Band minimum with Rashba spin–orbit coupling, in an oblique lattice with plane group p2

A spin-½ particle in the infinite plane has H = p² + p₁σy − p₂σx + V, where p₁ and p₂ are the components of −i∇ along ∇x and across it (on the side of ∇y), and

V = −0.6 C₁ + 0.4 C₂
C₁ = cos y
C₂ = cos(x + y)

The coordinates are the phases bᵢ·r of the cell's reciprocal basis, so ∇² = ∂x² + 0.5∂x∂y + 2∂y², with energies in units of ħ²b₁²/2m. Reciprocal vectors G = (h, j) have integer entries, and |G|² = h² + 0.5hj + 2j². Bound its least energy E₁ over all Bloch vectors. Γ is the point k = 0.

Bounds are rounded outwards (lower ones down, upper ones up), and squared distances are rounded up. Percentages come from the printed numbers.

Term by term, V ≥ v = −(0.6×1 + 0.4×1) = −1. First bound E₀, the least energy of p² + V, whose eigenfunction is positive and so fully symmetric.

function | t = p² | mean square
f₁ = 1 | 0 | 1
f₂ = cos x | 1 | 1/2
f₃ = cos y | 2 | 1/2
f₄ = cos(x + y) | 3.5 | 1/2
f₅ = cos 2y | 8 | 1/2
f₆ = cos(x + 2y) | 10 | 1/2

C₁f₁ = f₃
C₂f₁ = f₄
Vf₁ = −0.6 f₃ + 0.4 f₄
C₁f₃ = (1/2) f₁ + (1/2) f₅
C₂f₃ = (1/2) f₂ + (1/2) f₆
Vf₃ = −0.3 f₁ + 0.2 f₂ − 0.3 f₅ + 0.2 f₆

Orthogonal to f₁ and f₃, p² + V ≥ t + v ≥ 1 − 1 = 0. So E = −0.131 is a lower bound if the Schur complement of p² + V − E on f₁ and f₃ is nonnegative. Each other function lowers that by at most the product of its couplings over t + v − E, which leaves [[a, b], [b, c]], with
a = 0.131 − 0.08/2.631 ≥ 0.1005
c = 1.0655 − 0.02/0.131 − 0.045/7.131 − 0.02/9.131 ≥ 0.9043
b = −0.3
As a > 0 and ac ≥ b², E₀ ≥ −0.131. From above, f₁ + u f₃ has energy (−0.6 u + u²)/(1 + 0.5 u²), and u = 0.29 gives E₀ ≤ −0.086. More functions give −0.1123 ≤ E₀ ≤ −0.1122.

Without V the least energy is min [p² − |p|] = −0.25, so E₁ ≥ −1.250. Multiplying the minimizing spinor plane wave by that eigenfunction gives E₁ ≤ E₀ − 0.25 ≤ −0.362. Completing squares, H = (p₁ + 0.5σy)² + (p₂ − 0.5σx)² − 0.5 + V. A gauge field, even a matrix one, can't bring the kinetic energy below that of the spinor's modulus, so this diamagnetic inequality gives E₁ ≥ E₀ − 0.5 ≥ −0.613. Or give a share s of p² to the spin terms and the rest to V, and add the two parts' least energies. These rows include the best of s = 0.1, 0.2, …, 0.9:

s | spin part ≥ | lattice part ≥ | E₁ ≥
0.4 | −0.625 | −0.185 | −0.810
0.6 | −0.417 | −0.266 | −0.683
0.8 | −0.313 | −0.433 | −0.746

V's symmetries, with the spin turned to match, and time reversal leave 1/2 of the zone, a polygon with corners (4/31, −16/31), (−4/31, 16/31), (19/31, −14/31), (12/31, 14/31) and (12/31, −17/31). Keep 138 spinor waves, and use H ≥ p² − |p| − 1 on the rest, with |p| ≥ |G| − max |k|, in a Schur complement at energy 0.7, to get a lower matrix. Cut the domain into cells, and let μ be the lower matrix's least eigenvalue at k, which is at most the lowest band there. For any point c, μ − |k − c|² is concave in k, so its least value at the corners bounds the whole cell. With rounded entries, eight triangles give E₁ ≥ −0.514:

corners | μ there | c | squared distance to c | least difference
(0, 0), (−4/31, 16/31), (12/31, 14/31) | −0.234, −0.378, −0.401 | (0.15, 0.33) | 0.266, 0.122, 0.101 | −0.502
(4/31, −16/31), (0, 0), (8/31, −1/31) | −0.378, −0.234, −0.359 | (0.19, −0.28) | 0.123, 0.167, 0.136 | −0.501
(4/31, −16/31), (19/31, −14/31), (6/31, −17/62) | −0.378, −0.401, −0.385 | (0.37, −0.44) | 0.079, 0.058, 0.072 | −0.459
(4/31, −16/31), (19/31, −14/31), (12/31, −17/31) | −0.378, −0.401, −0.401 | (0.39, −0.48) | 0.076, 0.055, 0.010 | −0.456
(6/31, −17/62), (19/31, −14/31), (8/31, −1/31) | −0.385, −0.401, −0.359 | (0.45, −0.26) | 0.068, 0.085, 0.119 | −0.486
(8/31, −1/31), (0, 0), (12/31, 14/31) | −0.359, −0.234, −0.401 | (0.33, 0.23) | 0.153, 0.253, 0.108 | −0.512
(8/31, −1/31), (1/2, 0), (12/31, 14/31) | −0.359, −0.406, −0.401 | (0.35, 0.22) | 0.148, 0.103, 0.113 | −0.514
(8/31, −1/31), (19/31, −14/31), (1/2, 0) | −0.359, −0.401, −0.406 | (0.56, −0.22) | 0.134, 0.104, 0.094 | −0.505

Ritz's value at about (0.431, 0.205), found by the bisection below, gives E₁ ≤ −0.414292. The slack is the distance to the best upper bound, as a share of E₀ − E₁ ≈ 0.302. Now bisect the worst cell repeatedly, each half keeping its parent's bound if that is better. Here the corner values and distances aren't rounded.

method | E₁ ≥ | slack | time
diamagnetic | −0.613 | 66% | –
sharing, s = 0.6 | −0.683 | 89% | –
three triangles | −0.918 | 167% | 65 ms
eight triangles | −0.511 | 32% | 0.3 s
30 triangles | −0.437 | 7.5% | 1.1 s
120 triangles | −0.41460 | 0.10% | 4.5 s
500 triangles | −0.414293 | 0.00033% | 16 s

So −0.414293 ≤ E₁ ≤ −0.414292. At Γ the band is at least −0.234, so the minimum isn't there. The spin terms gain between 1.20 and 1.21 times what they do without V. At other couplings:

spin–orbit terms times | E₀ − E₁ | without V | a near-best k
0.5 | [0.073, 0.074] | 0.063 | (0.25, −0.05)
1 | [0.301, 0.303] | 0.250 | (0.43, 0.21)
1.5 | [0.707, 0.708] | 0.563 | (0.43, −0.43)